Bounds on the spin states of a linear bridge between formally t₂g¹ and t₂g³ ions

The cluster has eight orbitals and eight electrons, with model parameters in eV:
- ion A: orbitals xz, yz and xy at ε = 1.4, with xz and yz raised by 1; U = 5, J = 0.8
- ligand L: orbitals x and y at ε = 0; no interaction
- ion B: orbitals xz, yz and xy at ε = −6.8, with xz and yz raised by 1; U = 5, J = 0.8
Each atom has Σ εᵢnᵢ + U Σ nᵢ↑nᵢ↓, plus Kanamori's (U − 5J/2)nᵢnⱼ − 2J Sᵢ·Sⱼ + J(c†ᵢ↑c†ᵢ↓cⱼ↓cⱼ↑ + h.c.) for each pair of its orbitals. The hopping −t Σσ (c†ᵢσ cⱼσ + h.c.) has t = 0.5 for A(xz)–L(x), A(yz)–L(y), B(xz)–L(x) and B(yz)–L(y).

E(S) is this finite model's lowest energy with total spin S, measured from −9.2 eV, the rounded minimum without hopping. Which spin is lowest, and how much of the Hilbert space does a proof need?

Bounds are rounded outwards (lower ones down, upper ones up, after a tiny safety margin that can shift even round values). Differences and percentages come from the printed numbers, and those marked ≤ are rounded up.

Write n(s) for an atom with n electrons and spin s. The atomic multiplets used below are
- A: 1(1/2) at 1.4; 2(1) at 6.4; 2(0) at 8; 3(3/2) at 14; 3(1/2) at 16.4
- L: 0 for any filling
- B: 2(1) at −10; 3(3/2) at −10.6; 3(1/2) at −8.2; 4(1) at −4.6

Sort the states of spin S into classes by the multiplet on each atom. If a state's parts have lengths xₖ, then ⟨H⟩ ≥ Σ fₖxₖ² − 2Σ τₖₗxₖxₗ, where fₖ is class k's atomic energy and τₖₗ, for l < k, is the norm of the hopping between two classes. So this comparison matrix's lowest eigenvalue bounds E(S) from below. H also conserves the parity of the electron count in each of {A(xz), L(x), B(xz)}, {A(yz), L(y), B(yz)}, A(xy) and B(xy), so each parity sector can have its own matrix, and E(S) is at least the least of their bounds. Numerically a lowest state lies in (odd, odd, odd, odd) for S = 1 and 2. There the matrix has 80 classes for S = 1 and 48 classes for S = 2, of which the table lists the main ones.

class | A L B | f | τ to earlier rows, S = 1 | τ to earlier rows, S = 2 | x² at the bound, S = 2 | true weight
1 | 1(1/2) 4(0) 3(3/2) | 0 | – | – | 0.952 | 0.953
2 | 1(1/2) 4(0) 3(1/2) | 2.4 | – | no such state | – | –
3 | 2(1) 3(1/2) 3(3/2) | 5 | 0.866 to 1 | 0.866 to 1 | 0.029 | 0.028
4 | 2(1) 4(0) 2(1) | 5.6 | 0.577 to 3 | 0.577 to 3 | 0.0003 | 0.0001
5 | 1(1/2) 3(1/2) 4(1) | 6 | 0.707 to 1, 0.612 to 2 | 0.707 to 1 | 0.013 | 0.013
6 | 2(0) 3(1/2) 3(3/2) | 6.6 | 0.500 to 1 | 0.500 to 1 | 0.005 | 0.005
7 | 2(1) 3(1/2) 3(1/2) | 7.4 | 0.866 to 2, 0.540 to 4 | 0.540 to 4 | 0.00001 | <10⁻⁵
8 | 2(1) 2(0) 4(1) | 11 | 0.707 to 3, 0.612 to 5, 0.500 to 7 | 0.707 to 3, 0.612 to 5, 0.500 to 7 | 0.0003 | 0.0002
9 | 2(1) 2(1) 4(1) | 11 | 0.500 to 3, 0.612 to 5, 0.661 to 7 | 0.500 to 3, 0.500 to 5, 0.540 to 7 | 0.0002 | 0.0001
10 | 2(0) 2(0) 4(1) | 12.6 | 0.612 to 5, 0.707 to 6 | no such state | – | –
11 | 3(3/2) 2(0) 3(3/2) | 12.6 | 0.500 to 3 | 0.500 to 3 | 0.00005 | <10⁻⁵
12 | 3(3/2) 2(1) 3(3/2) | 12.6 | 0.816 to 3 | 0.816 to 3 | 0.0001 | 0.0001
13 | 3(1/2) 2(0) 3(3/2) | 15 | 0.612 to 3, 0.500 to 6 | 0.612 to 3, 0.500 to 6 | 0.00009 | 0.00007
14 | 3(1/2) 2(1) 3(3/2) | 15 | 0.500 to 3, 0.750 to 6 | 0.500 to 3, 0.750 to 6 | 0.00009 | 0.00003
the rest | … | … | … | … | 0.0001 | 0.0001

With their entries unrounded, the whole matrices' lowest eigenvalues are at least −0.27576 and −0.27139. Next, keep all states below a cut in f. Alone they give an upper bound. Keeping their coupling to the rest, whose own block is replaced by floors from its comparison matrix, gives a lower bound. For S = 2 the cuts keep 1, 3, 17, 96 and 289 of 720 states. The last row is a verified diagonalization, and the others took 45 s in all.

method | E(1) | E(2)
classes by charge alone | ≥ −0.36732 | ≥ −0.30292
classes by multiplet | ≥ −0.27829 | ≥ −0.27249
classes by multiplet and parity | ≥ −0.27576 | ≥ −0.27139
cut at 1 eV | [−0.276, 0.001] | [−0.272, 0.001]
cut at 3 eV | [−0.276, 0.001] | [−0.272, 0.001]
cut at 6 eV | [−0.276, −0.146] | [−0.272, −0.146]
cut at 10 eV | [−0.26912, −0.25942] | [−0.26960, −0.25970]
cut at 16 eV | [−0.26679, −0.26618] | [−0.26736, −0.26680]
all states | [−0.266722, −0.266721] | [−0.267350, −0.267349]

For S = 2 the multiplet bound in the sector shown misses the last row's upper end by 0.004041 eV, or 1.5% of |E(2)|, which measures the gain from hopping. Making the true state's couplings between classes all negative changes nothing, so the slack comes from its parts not attaining the norms and floors. The ground state is a quintet, as the same diagonalization puts the spins not shown at or above 1.560 eV, and the triplet is 0.627 to 0.629 meV higher. Given its upper bound, the rows down to the cut at 16 eV already exclude the other spin shown. Comparing the bounds by multiplet and parity with each other would wrongly favour S = 1.

With every hopping scaled, the bound by multiplet and parity and a Lanczos vector give these brackets.

factor | E(1) | E(2) | width/|E(2)|
0.25 | [−0.01697, −0.01693] | [−0.01696, −0.01693] | ≤0.18%
0.5 | [−0.06808, −0.06751] | [−0.06782, −0.06755] | 0.40%
1.5 | [−0.635, −0.588] | [−0.612, −0.591] | 3.6%
2 | [−1.167, −1.021] | [−1.089, −1.029] | 5.8%